Critical couplings of the well e^(−r) + 4r e^(−4r), from Birman–Schwinger traces

In the continuum in three dimensions, H = −∇² − g v(r) (ħ = 1, mass ½), with v(r) = e^(−r) + 4r e^(−4r). Bound states with ℓ = 0 appear at couplings g₁ < g₂ < …. Bound the first two from the sums Tₙ = Σⱼ gⱼ⁻ⁿ, then repeat for v multiplied by e^(−r) and for v multiplied by r.

Bounds are rounded outwards (lower ones down, upper ones up). Percentages come from the printed numbers.

At zero energy the reduced radial function obeys f″ = −g v f. Starting from f(∞) = 1, it is regular when the Jost function D(g) = f(0) vanishes. In f = Σ(−g)ⁿfₙ, with f₀ = 1, each fₙ₊₁ is v fₙ integrated twice from infinity. With D = Σ(−g)ⁿdₙ:

v f₀ = e^(−r) + 4r e^(−4r)
f₁ = e^(−r) + (1/8 + r/4)e^(−4r)
d₁ = 1 + 1/8 = 9/8 = 1.125
v f₁ = e^(−2r) + (1/8 + 17r/4)e^(−5r) + (r/2 + r²)e^(−8r)
f₂ = e^(−2r)/4 + (73/1000 + 17r/100)e^(−5r) + (7/2048 + r/64 + r²/64)e^(−8r)
d₂ = 1/4 + 73/1000 + 7/2048 = 83563/256000 ≈ 0.3264180
d₃ ≈ 0.04220113, d₄ ≈ 0.003067548, d₅ ≈ 0.0001425892, d₆ ≈ 4.599411×10⁻⁶

Decimals are shown rounded, and later steps use unrounded values. D is the determinant Π(1 − g/gⱼ) of a positive kernel, so T₁ = d₁, T₂ = d₁T₁ − 2d₂, and so on by Newton's identities:

T₂ = 81/64 − 83563/128000 = 78437/128000 ≈ 0.6127891
T₃ = 705933/1024000 − 752067/2048000 + 63005953/497664000 = 22333711/49766400 ≈ 0.4487709
T₄ ≈ 0.50486724 − 0.20002536 + 0.04747627 − 0.01227019 ≈ 0.3400480
T₅ ≈ 0.2591894, T₆ ≈ 0.1977820

Positivity means Tₙ^(−1/n) < g₁ < Tₙ₋₁/Tₙ. By Bonferroni's inequalities, the first zero of D cut off at order n is a lower bound for odd n and an upper one for even n. A validated node count gives 1.31010891 < g₁ < 1.31010892, and brackets give each printed bound's relative error, from the middle of that interval.

n | Tₙ^(−1/n) | Tₙ₋₁/Tₙ | zero at order n
1 | 0.88 (33%) | none | 0.88 (33%)
2 | 1.277 (2.5%) | 1.84 (40%) | none
3 | 1.3061 (0.31%) | 1.366 (4.3%) | 1.292 (1.4%)
4 | 1.30952 (0.045%) | 1.3198 (0.74%) | 1.3113 (0.091%)
5 | 1.310015 (0.0072%) | 1.3120 (0.14%) | 1.310060 (0.0037%)
6 | 1.310093 (0.0012%) | 1.31049 (0.029%) | 1.3101105 (0.00012%)

Four traces also define a 2×2 Ritz problem, (T₁ − gT₂)(T₃ − gT₄) = (T₂ − gT₃)², or g² − 15.40338g + 18.52621 = 0. Its roots G₁ ≈ 1.3150 and G₂ ≈ 14.088 give g₁ ≤ 1.3150, 2.0 times closer than T₃/T₄, and g₂ ≤ 14.09. Taking G₂⁻⁴ ≈ 0.0000254 out of T₄ raises that trace's bound from 1.309528 to g₁ ≥ 1.309552, which removes 4.1% of its error. Taking G₁⁻² ≈ 0.57829 out of T₂ gives g₂ ≥ 5.38, which is 16% below the node count's g₂ ≈ 6.4290.

For v multiplied by e^(−r):
v f₀ = e^(−2r) + 4r e^(−5r)
f₁ = e^(−2r)/4 + (8/125 + 4r/25)e^(−5r)
d₁ = 1/4 + 8/125 = 157/500 = 0.314
v f₁ = e^(−4r)/4 + (8/125 + 29r/25)e^(−7r) + (32r/125 + 16r²/25)e^(−10r)
f₂ = e^(−4r)/64 + (346/42875 + 29r/1225)e^(−7r) + (14/15625 + 16r/3125 + 4r²/625)e^(−10r)
d₂ = 1/64 + 346/42875 + 14/15625 = 8434703/343000000 ≈ 0.02459097
d₃ ≈ 0.0008541936, d₄ ≈ 0.00001666761
T₂ = 24649/250000 − 8434703/171500000 = 8474511/171500000 ≈ 0.04941406
T₃ ≈ 0.01551601 − 0.007721565 + 0.002562581 ≈ 0.01035703
T₄ ≈ 0.003252108 − 0.001215140 + 0.0002682168 − 0.00006667045 ≈ 0.002238514
Then g² − 57.11623g + 242.1876 = 0, so 4.5974 ≤ g₁ ≤ 4.613 and, from T₂, 20.3 ≤ g₂ ≤ 52.6.

For v multiplied by r:
v f₀ = r e^(−r) + 4r²e^(−4r)
f₁ = (2 + r)e^(−r) + (3/32 + r/4 + r²/4)e^(−4r)
d₁ = 2 + 3/32 = 67/32 = 2.09375
v f₁ = (2r + r²)e^(−2r) + (3r/32 + 33r²/4 + 17r³/4)e^(−5r) + (3r²/8 + r³ + r⁴)e^(−8r)
f₂ = (7/8 + r + r²/4)e^(−2r) + (5667/50000 + 7803r/20000 + 267r²/500 + 17r³/100)e^(−5r) + (57/32768 + 21r/2048 + 27r²/1024 + r³/32 + r⁴/64)e^(−8r)
d₂ = 7/8 + 5667/50000 + 57/32768 ≈ 0.9900795
d₃ ≈ 0.2013240, d₄ ≈ 0.02264381
T₂ = 4489/1024 − 101384141/51200000 ≈ 2.403630
T₃ ≈ 5.0326004 − 2.0729790 + 0.6039721 ≈ 3.563594
T₄ ≈ 7.461274 − 2.379785 + 0.4215222 − 0.09057522 ≈ 5.412436
Then g² − 8.916439g + 5.426565 = 0, so 0.65562 ≤ g₁ ≤ 0.6571 and, from T₂, 3.38 ≤ g₂ ≤ 8.26.

In these two cases node counts give g₁ ≈ 4.5989 and 0.65574, and g₂ ≈ 24.222 and 3.9710, so g₂/g₁ goes from 4.91 to 5.27 and 6.06. Bargmann's 1/T₁ now falls short of g₁ by 31% and 27%, and T₂^(−1/2) by 2.2% and 1.6%.